Bounds without integrals for a quartic potential in three dimensions

(a) A particle in three dimensions has H = −∇² + V with V = 9r⁴ + r³/4 + r/4 (ħ²/2m = 1). E₀ is its lowest energy. Enclose E₀ between the extremes of local energies.
(b) As in (a), with V = 9r⁴ + r³/4 + r/2.
(c) As in (a), with V = 9r⁴ + r³/4 + 2r.

Bounds are rounded outwards (lower ones down, upper ones up). Gaps and percentages come from the rounded numbers as printed.

(a) The ground state has no node, so work among radial states. Here ∇²ψ = ψ″ + 2ψ′/r, with weight r².

The positive function φ = exp(−∫W dr) has the local energy U = Hφ/φ = V + div W − W², where div W = W′ + 2W/r. Barta's inequality gives E₀ ≥ inf U. If φ has finite energy, its energy is an average of U, so E₀ ≤ sup U too.

With W = br² + ar, U = (9 − b²)r⁴ + (1/4 − 2ab)r³ − a²r² + (4b + 1/4)r + 3a, and inf U is largest near a = 2.55 and b = 1.03. For W = r² + 13r/5,
  div W = 4r + 39/5 and W² = r⁴ + 26r³/5 + 169r²/25
  U = 8r⁴ − 99r³/20 − 169r²/25 + 17r/4 + 39/5
  U − 18883/2500 = (r − 4/5)²(8r² + 157r/20 + 23/80) + (157/400)(r − 2/5)² ≥ 0
so E₀ ≥ 18883/2500 > 7.55.

The same form can make sup U small instead. For W = 3r² + r,
  div W = 12r + 3 and W² = 9r⁴ + 6r³ + r²
  U = −23r³/4 − r² + 49r/4 + 3
  369/40 − U = 23r³/4 + r² − 49r/4 + 249/40 = (r − 4/5)²(23r/4 + 239/40) + (169/40)(r − 49/65)² ≥ 0
so E₀ ≤ 369/40 < 9.23. Here φ = e^(−r³ − r²/2) decays.

So 7.55 ≤ E₀ ≤ 9.23, a gap of 21% of the zero-point energy. Numerically (uncertified) E₀ ≈ 8.141. On the same scale the lower bound misses it by 7.3%, and the upper by 13%.

(b) With W = br² + ar, U = (9 − b²)r⁴ + (1/4 − 2ab)r³ − a²r² + (4b + 1/2)r + 3a, and inf U is largest near a = 2.60 and b = 0.987. For W = r² + 8r/3,
  div W = 4r + 8 and W² = r⁴ + 16r³/3 + 64r²/9
  U = 8r⁴ − 61r³/12 − 64r²/9 + 9r/2 + 8
  U − 61/8 = 8r⁴ − 61r³/12 − 64r²/9 + 9r/2 + 3/8 = r(r − 5/6)²(8r + 33/4) + (13/12)(r − 59/104)² + 263/9984 ≥ 0
so E₀ ≥ 61/8 > 7.62.

The same form can make sup U small instead. For W = 3r² + r,
  div W = 12r + 3 and W² = 9r⁴ + 6r³ + r²
  U = −23r³/4 − r² + 25r/2 + 3
  19/2 − U = 23r³/4 + r² − 25r/2 + 13/2 = (r − 4/5)²(23r/4 + 325/32) + 7r²/160 + 7r/100 ≥ 0
so E₀ ≤ 19/2 = 9.5. Here φ = e^(−r³ − r²/2) decays.

With W = kr² + br + a, U = (9 − k²)r⁴ + (1/4 − 2bk)r³ − (2ak + b²)r² + (−2ab + 4k + 1/2)r + 3b − a² + 2a/r, and inf U is largest near a = 0.238, b = 1.58 and k = 2.03. For W = 2r² + 19r/12 + 1/4,
  div W = 8r + 19/4 + 1/(2r) and W² = 4r⁴ + 19r³/3 + 505r²/144 + 19r/24 + 1/16
  U = 5r⁴ − 73r³/12 − 505r²/144 + 185r/24 + 75/16 + 1/(2r)
  r(U − 23467/2880) = 5r⁵ − 73r⁴/12 − 505r³/144 + 185r²/24 − 9967r/2880 + 1/2 = (r − 5/6)²[(r − 2/5)²(5r + 9/4) + 4(r − 3/10)² + 289r/2000] + 79r³/3000 ≥ 0
so E₀ ≥ 23467/2880 > 8.14.

So 8.14 ≤ E₀ ≤ 9.50, a gap of 16% of the zero-point energy. Numerically (uncertified) E₀ ≈ 8.292. On the same scale the lower bounds 7.62 and 8.14 miss it by 8.1% and 1.8%, and the upper by 15%.

(c) With W = br² + ar, U = (9 − b²)r⁴ + (1/4 − 2ab)r³ − a²r² + (4b + 2)r + 3a, and inf U is largest near a = 2.89 and b = 0.755. For W = 3r²/4 + 23r/8,
  div W = 3r + 69/8 and W² = 9r⁴/16 + 69r³/16 + 529r²/64
  U = 135r⁴/16 − 65r³/16 − 529r²/64 + 5r + 69/8
  U − 69/8 = 135r⁴/16 − 65r³/16 − 529r²/64 + 5r = r(r − 3/4)²(135r/16 + 273/32) + (1/16)r(r − 55/32)² + 271r/16384 ≥ 0
so E₀ ≥ 69/8 > 8.62.

The same form can make sup U small instead. For W = 3r² + 3r/2,
  div W = 12r + 9/2 and W² = 9r⁴ + 9r³ + 9r²/4
  U = −35r³/4 − 9r²/4 + 14r + 9/2
  41/4 − U = 35r³/4 + 9r²/4 − 14r + 23/4 = (r − 2/3)²(35r/4 + 23/12) + 12(r − 23/36)² ≥ 0
so E₀ ≤ 41/4 = 10.25. Here φ = e^(−r³ − 3r²/4) decays.

With W = kr² + br + a, U = (9 − k²)r⁴ + (1/4 − 2bk)r³ − (2ak + b²)r² + (−2ab + 4k + 2)r + 3b − a² + 2a/r, and inf U is largest near a = 0.249, b = 1.80 and k = 1.89. For W = 19r²/10 + 9r/5 + 1/4,
  div W = 38r/5 + 27/5 + 1/(2r) and W² = 361r⁴/100 + 171r³/25 + 419r²/100 + 9r/10 + 1/16
  U = 539r⁴/100 − 659r³/100 − 419r²/100 + 87r/10 + 427/80 + 1/(2r)
  r(U − 226/25) = 539r⁵/100 − 659r⁴/100 − 419r³/100 + 87r²/10 − 1481r/400 + 1/2 = (r − 7/8)²[(r − 1/3)²(539r/100 + 6523/1200) + (r − 1/5)² + 5611r/68600 + 961/105840] + 379r³/439040 + 5027r²/250880 ≥ 0
so E₀ ≥ 226/25 = 9.04.

So 9.04 ≤ E₀ ≤ 10.25, a gap of 13% of the zero-point energy. Numerically (uncertified) E₀ ≈ 9.194. On the same scale the lower bounds 8.62 and 9.04 miss it by 6.2% and 1.7%, and the upper by 11%.